Random springs in a harmonic honeycomb lattice: the zero-point energy

Atoms of mass 1 on an infinite honeycomb lattice move in two dimensions. A spring along the unit vector d costs ½K(d·(x_i − x_j))², with K = 3 to first neighbours (3/2 springs per atom) and K = 1 to second neighbours (3 springs per atom). Independently, with probability 1/4, each spring has its stiffness multiplied by 1/4.
Bound the quantum ground-state energy per atom, e, with ħ = 1.

Bounds and ranges, including those in percent, are rounded outwards (lower ends down, upper ends up). Gaps and other percentages come from the printed bounds.

Let ξ = 1 or 1/4 be the factor on a spring's stiffness, so that ξ_k = ⟨ξᵏ⟩ = 13/16, 49/64, 193/256, 769/1024. With D the force-constant matrix in mass-weighted coordinates, e = ½ tr √D per atom. This is 2.58631 to 2.58661 if every ξ = 1, and 1.29315 to 1.29331 if every ξ = 1/4. It is jointly concave in the ξ's and, as a trace norm, jointly convex in their square roots. By Jensen's inequality, the uniform crystal with ξ = 13/16 gives e ≤ 2.3316, and that with ξ = 49/64 = ⟨√ξ⟩² gives e ≥ 2.2630. The latter is also the energy of two pure domains, up to rounding.

At most μ₀ = 2 modes per atom can have ω > 0. The moments μ_k = tr Dᵏ per atom are sums over closed walks on the springs. Staying on one has the weight K(1/m_i + 1/m_j), and stepping to another at the same atom ±K/m times the cosine of their angle. Using one spring j times brings a factor ξ_j:
μ₁ = 15ξ₁ = 195/16
μ₂ = 66ξ₂ + (159/2)ξ₁² = 52743/512
μ₃ = 348ξ₃ + 963ξ₁ξ₂ + 216ξ₁³ = 1000725/1024
μ₄ = 1992ξ₄ + 6456ξ₁ξ₃ + (20187/8)ξ₂² + (23193/4)ξ₁²ξ₂ − 159ξ₁⁴ = 80208243/8192

Now 2e sums ω over the modes, and μ_k sums ω²ᵏ. By Hölder's inequality, e ≤ ½√(μ₀μ₁) ≤ 2.4686 and e ≥ ½√(μ₁³/μ₂) ≥ 2.0960. Polynomials that are nonnegative for ω ≥ 0 and have no odd power beyond ω, summed over the modes, do better:
(ω − 1.5)²(ω − 3)²(ω² + 9ω + 24.75) = ω⁶ − 27ω⁴ + 379.6875ω² − 820.125ω + 501.1875 ≥ 0, so 1640.25e ≤ 501.1875μ₀ + 379.6875μ₁ − 27μ₂ + μ₃, or e ≤ 2.3324.
ω(ω − 2)²(ω − 3)²(31ω³ + 310ω² + 1111ω + 1500) = 31ω⁸ − 842ω⁶ + 8623ω⁴ − 50004ω² + 54000ω ≥ 0, so 108000e ≥ 50004μ₁ − 8623μ₂ + 842μ₃ − 31μ₄, or e ≥ 2.2266.

Such polynomials with n double roots need the moments up to μ_2n, and the best roots are Gauss nodes. The moments are exact, from an expansion in the fluctuations of ξ with the listed number of terms.
n | μ_2n/μ_(2n−1) | terms | e ≥ | e ≤ | gap/upper bound | seconds from n − 1 to n
2 | 10.0 | 2454 | 2.243 | 2.331 | 3.8% | 0.01
3 | 10.6 | 39026 | 2.279 | 2.314 | 1.5% | 0.1
4 | 10.9 | 576712 | 2.2929 | 2.3091 | 0.70% | 2
In all, 2.2929 ≤ e ≤ 2.3091.

The random mixture lies 1.3% to 2.1% above two pure domains. At other probabilities, with n = 3 or the domains for the lower bound:
probability | μ₁ | μ₂ | e ≥ | e ≤ | excess over domains
0.1 | 13.875 | 127.83 | 2.4569 (domains) | 2.4848 | at most 1.2%
0.5 | 9.375 | 66.117 | 1.966 | 2.008 | 1.3% to 3.6%
0.75 | 6.5625 | 34.811 | 1.625 | 1.672 | 0.5% to 3.5%
0.9 | 4.875 | 18.710 | 1.422 (domains) | 1.454 | at most 2.3%